Bounding H² instead of H: the Majorana–Hubbard model on a graph of six sites and seven bonds

The γᵢ are Hermitian, with γᵢγⱼ + γⱼγᵢ = 2δᵢⱼ, and act on 8 states, of both fermion parities. A string is a Hermitian product such as iγ₁γ₂, and squares to 1. Enclose the lowest eigenvalue E₀ of
  (a) H = 3iγ₁γ₂ + 3iγ₁γ₃ + 3iγ₂γ₄ + iγ₃γ₄ + 3iγ₃γ₅ + 3iγ₄γ₅ + iγ₅γ₆ − γ₁γ₂γ₃γ₄
  (b) H = 3iγ₁γ₂ − 2iγ₁γ₃ − 2iγ₂γ₄ + iγ₃γ₄ + 3iγ₃γ₅ − 2iγ₄γ₅ − 2iγ₅γ₆ − 2γ₁γ₂γ₃γ₄

Bounds are rounded outwards (lower ones down, upper ones up). Percentages come from the rounded numbers as printed.

(a) A sum Σ aP of mutually anticommuting strings squares to Σ a², so it is at least −√(Σ a²). Splitting the terms into such groups,
  3iγ₁γ₂ + 3iγ₁γ₃ ≥ −√(9 + 9) = −3√2
  3iγ₂γ₄ + iγ₃γ₄ ≥ −√(9 + 1) = −√10
  −γ₁γ₂γ₃γ₄ + 3iγ₃γ₅ + 3iγ₄γ₅ ≥ −√(1 + 9 + 9) = −√19
  iγ₅γ₆ ≥ −1
and E₀ ≥ −1 − 3√2 − √10 − √19 ≥ −12.7639.

In H², only commuting pairs leave cross terms:
  2(3iγ₁γ₂)(iγ₃γ₄) = −6γ₁γ₂γ₃γ₄
  2(3iγ₁γ₂)(3iγ₃γ₅) = −18γ₁γ₂γ₃γ₅
  2(3iγ₁γ₂)(3iγ₄γ₅) = −18γ₁γ₂γ₄γ₅
  2(3iγ₁γ₂)(iγ₅γ₆) = −6γ₁γ₂γ₅γ₆
  2(3iγ₁γ₂)(−γ₁γ₂γ₃γ₄) = 6iγ₃γ₄
  2(3iγ₁γ₃)(3iγ₂γ₄) = 18γ₁γ₂γ₃γ₄
  2(3iγ₁γ₃)(3iγ₄γ₅) = −18γ₁γ₃γ₄γ₅
  2(3iγ₁γ₃)(iγ₅γ₆) = −6γ₁γ₃γ₅γ₆
  2(3iγ₁γ₃)(−γ₁γ₂γ₃γ₄) = −6iγ₂γ₄
  2(3iγ₂γ₄)(3iγ₃γ₅) = 18γ₂γ₃γ₄γ₅
  2(3iγ₂γ₄)(iγ₅γ₆) = −6γ₂γ₄γ₅γ₆
  2(3iγ₂γ₄)(−γ₁γ₂γ₃γ₄) = −6iγ₁γ₃
  2(iγ₃γ₄)(iγ₅γ₆) = −2γ₃γ₄γ₅γ₆
  2(iγ₃γ₄)(−γ₁γ₂γ₃γ₄) = 2iγ₁γ₂
  2(iγ₅γ₆)(−γ₁γ₂γ₃γ₄) = −2iγ₁γ₂γ₃γ₄γ₅γ₆
So H² = 48 + 12γ₁γ₂γ₃γ₄ − 18γ₁γ₂γ₃γ₅ − 18γ₁γ₂γ₄γ₅ − 6γ₁γ₂γ₅γ₆ + 6iγ₃γ₄ − 18γ₁γ₃γ₄γ₅ − 6γ₁γ₃γ₅γ₆ − 6iγ₂γ₄ + 18γ₂γ₃γ₄γ₅ − 6γ₂γ₄γ₅γ₆ − 6iγ₁γ₃ − 2γ₃γ₄γ₅γ₆ + 2iγ₁γ₂ − 2iγ₁γ₂γ₃γ₄γ₅γ₆. Shifting H cancels iγ₁γ₂: (H − 1/3)² = 433/9 + (38/3)γ₁γ₂γ₃γ₄ − 18γ₁γ₂γ₃γ₅ − 18γ₁γ₂γ₄γ₅ − 6γ₁γ₂γ₅γ₆ + (16i/3)γ₃γ₄ − 18γ₁γ₃γ₄γ₅ − 6γ₁γ₃γ₅γ₆ − 8iγ₂γ₄ − 8iγ₁γ₃ + 18γ₂γ₃γ₄γ₅ − 6γ₂γ₄γ₅γ₆ − 2iγ₄γ₅ − 2iγ₃γ₅ − 2γ₃γ₄γ₅γ₆ − 2iγ₁γ₂γ₃γ₄γ₅γ₆ − (2i/3)γ₅γ₆.

Grouping again,
  −8iγ₁γ₃ + (16i/3)γ₃γ₄ − 2iγ₃γ₅ ≤ √(64 + 256/9 + 4) = 2√217/3
  −8iγ₂γ₄ − 2iγ₄γ₅ − 6γ₁γ₂γ₅γ₆ ≤ √(64 + 4 + 36) = 2√26
  (38/3)γ₁γ₂γ₃γ₄ − 18γ₁γ₂γ₃γ₅ − 18γ₁γ₂γ₄γ₅ − 18γ₁γ₃γ₄γ₅ + 18γ₂γ₃γ₄γ₅ ≤ √(1444/9 + 324 + 324 + 324 + 324) = 2√3277/3
  −6γ₂γ₄γ₅γ₆ − 2γ₃γ₄γ₅γ₆ ≤ √(36 + 4) = 2√10
  −(2i/3)γ₅γ₆ − 6γ₁γ₃γ₅γ₆ − 2iγ₁γ₂γ₃γ₄γ₅γ₆ ≤ 26/3 (term by term)
Thus (H − 1/3)² ≤ 511/9 + 2√10 + 2√26 + 2√217/3 + 2√3277/3 and E₀ ≥ −10.6796.

For an upper bound, start from the state with iγ₁γ₃ = iγ₂γ₄ = iγ₅γ₆ = −1. With c = cos θ and s = sin θ, U = exp(iθG/2) has U†PU = cP + i·sPG if P anticommutes with G. Apply U in turn for
  G = iγ₄γ₆, c₁ = 15/17, s₁ = 8/17
  G = iγ₃γ₆, c₂ = 15/17, s₂ = 8/17
  G = iγ₂γ₃, c₃ = 24/25, s₃ = −7/25
Only products of the fixed strings have nonzero means in the starting state, so ⟨iγ₁γ₂⟩ = c₂s₃ = −21/85, ⟨iγ₁γ₃⟩ = −c₂c₃ = −72/85, ⟨iγ₂γ₄⟩ = −c₁c₃ = −72/85, ⟨iγ₃γ₄⟩ = −c₁s₃ = 21/85, ⟨iγ₃γ₅⟩ = −c₁s₂c₃ = −576/1445, ⟨iγ₄γ₅⟩ = −s₁ = −8/17, ⟨iγ₅γ₆⟩ = −c₁c₂ = −225/289, ⟨γ₁γ₂γ₃γ₄⟩ = c₁c₂ = 225/289. This gives ⟨H⟩ = 3·(−21/85) + 3·(−72/85) + 3·(−72/85) + 21/85 + 3·(−576/1445) + 3·(−8/17) − 225/289 − 225/289 = −828/85 ≤ −9.7411.

Hence −10.6796 ≤ E₀ ≤ −9.7411, a gap of 9.6% of the trial energy's depth below the spectrum's mean (at 0). Numerically (uncertified) E₀ ≈ −10.1747, so the lower bound has 54% of the slack.

(b) Grouping the terms,
  3iγ₁γ₂ − 2iγ₁γ₃ ≥ −√(9 + 4) = −√13
  −2iγ₂γ₄ + iγ₃γ₄ ≥ −√(4 + 1) = −√5
  3iγ₃γ₅ − 2iγ₄γ₅ − 2iγ₅γ₆ ≥ −√(9 + 4 + 4) = −√17
  −2γ₁γ₂γ₃γ₄ ≥ −2
and E₀ ≥ −2 − √5 − √13 − √17 ≥ −11.9648.

The cross terms are
  2(3iγ₁γ₂)(iγ₃γ₄) = −6γ₁γ₂γ₃γ₄
  2(3iγ₁γ₂)(3iγ₃γ₅) = −18γ₁γ₂γ₃γ₅
  2(3iγ₁γ₂)(−2iγ₄γ₅) = 12γ₁γ₂γ₄γ₅
  2(3iγ₁γ₂)(−2iγ₅γ₆) = 12γ₁γ₂γ₅γ₆
  2(3iγ₁γ₂)(−2γ₁γ₂γ₃γ₄) = 12iγ₃γ₄
  2(−2iγ₁γ₃)(−2iγ₂γ₄) = 8γ₁γ₂γ₃γ₄
  2(−2iγ₁γ₃)(−2iγ₄γ₅) = −8γ₁γ₃γ₄γ₅
  2(−2iγ₁γ₃)(−2iγ₅γ₆) = −8γ₁γ₃γ₅γ₆
  2(−2iγ₁γ₃)(−2γ₁γ₂γ₃γ₄) = 8iγ₂γ₄
  2(−2iγ₂γ₄)(3iγ₃γ₅) = −12γ₂γ₃γ₄γ₅
  2(−2iγ₂γ₄)(−2iγ₅γ₆) = −8γ₂γ₄γ₅γ₆
  2(−2iγ₂γ₄)(−2γ₁γ₂γ₃γ₄) = 8iγ₁γ₃
  2(iγ₃γ₄)(−2iγ₅γ₆) = 4γ₃γ₄γ₅γ₆
  2(iγ₃γ₄)(−2γ₁γ₂γ₃γ₄) = 4iγ₁γ₂
  2(−2iγ₅γ₆)(−2γ₁γ₂γ₃γ₄) = 8iγ₁γ₂γ₃γ₄γ₅γ₆
So H² = 39 + 2γ₁γ₂γ₃γ₄ − 18γ₁γ₂γ₃γ₅ + 12γ₁γ₂γ₄γ₅ + 12γ₁γ₂γ₅γ₆ + 12iγ₃γ₄ − 8γ₁γ₃γ₄γ₅ − 8γ₁γ₃γ₅γ₆ + 8iγ₂γ₄ − 12γ₂γ₃γ₄γ₅ − 8γ₂γ₄γ₅γ₆ + 8iγ₁γ₃ + 4γ₃γ₄γ₅γ₆ + 4iγ₁γ₂ + 8iγ₁γ₂γ₃γ₄γ₅γ₆. Shifting H cancels iγ₃γ₄: (H − 6)² = 75 + 26γ₁γ₂γ₃γ₄ − 18γ₁γ₂γ₃γ₅ + 12γ₁γ₂γ₄γ₅ + 12γ₁γ₂γ₅γ₆ − 32iγ₁γ₂ − 8γ₁γ₃γ₄γ₅ − 8γ₁γ₃γ₅γ₆ + 32iγ₂γ₄ + 32iγ₁γ₃ − 12γ₂γ₃γ₄γ₅ − 8γ₂γ₄γ₅γ₆ + 24iγ₄γ₅ − 36iγ₃γ₅ + 4γ₃γ₄γ₅γ₆ + 8iγ₁γ₂γ₃γ₄γ₅γ₆ + 24iγ₅γ₆.

Grouping again,
  −32iγ₁γ₂ + 32iγ₂γ₄ − 8γ₁γ₃γ₄γ₅ ≤ √(1024 + 1024 + 64) = 8√33
  32iγ₁γ₃ − 36iγ₃γ₅ + 12γ₁γ₂γ₄γ₅ + 12γ₁γ₂γ₅γ₆ ≤ √(1024 + 1296 + 144 + 144) = 4√163
  26γ₁γ₂γ₃γ₄ − 18γ₁γ₂γ₃γ₅ + 24iγ₄γ₅ ≤ √(676 + 324 + 576) = 2√394
  −12γ₂γ₃γ₄γ₅ + 24iγ₅γ₆ ≤ √(144 + 576) = 12√5
  −8γ₂γ₄γ₅γ₆ + 4γ₃γ₄γ₅γ₆ ≤ √(64 + 16) = 4√5
  −8γ₁γ₃γ₅γ₆ + 8iγ₁γ₂γ₃γ₄γ₅γ₆ ≤ 16 (term by term)
Thus (H − 6)² ≤ 91 + 16√5 + 8√33 + 4√163 + 2√394 and E₀ ≥ −10.2328.

For an upper bound, start from the state with iγ₁γ₂ = −1, iγ₃γ₄ = iγ₅γ₆ = 1. Apply U in turn for
  G = iγ₁γ₄, c₁ = 3/5, s₁ = 4/5
  G = iγ₃γ₆, c₂ = 15/17, s₂ = −8/17
  G = iγ₄γ₆, c₃ = 12/13, s₃ = 5/13
Then ⟨iγ₁γ₂⟩ = −c₁ = −3/5, ⟨iγ₁γ₃⟩ = s₁c₂ = 12/17, ⟨iγ₂γ₄⟩ = s₁c₃ = 48/65, ⟨iγ₃γ₄⟩ = c₁c₂c₃ = 108/221, ⟨iγ₃γ₅⟩ = s₂ = −8/17, ⟨iγ₄γ₅⟩ = c₂s₃ = 75/221, ⟨iγ₅γ₆⟩ = ⟨γ₁γ₂γ₃γ₄⟩ = c₂c₃ = 180/221. This gives ⟨H⟩ = 3·(−3/5) − 2·(12/17) − 2·(48/65) + 108/221 + 3·(−8/17) − 2·(75/221) − 2·(180/221) − 2·(180/221) ≤ −9.5484.

Hence −10.2328 ≤ E₀ ≤ −9.5484, a gap of 7.2% of the trial energy's depth below the spectrum's mean (at 0). Numerically E₀ ≈ −9.6577, so the lower bound has 84% of the slack.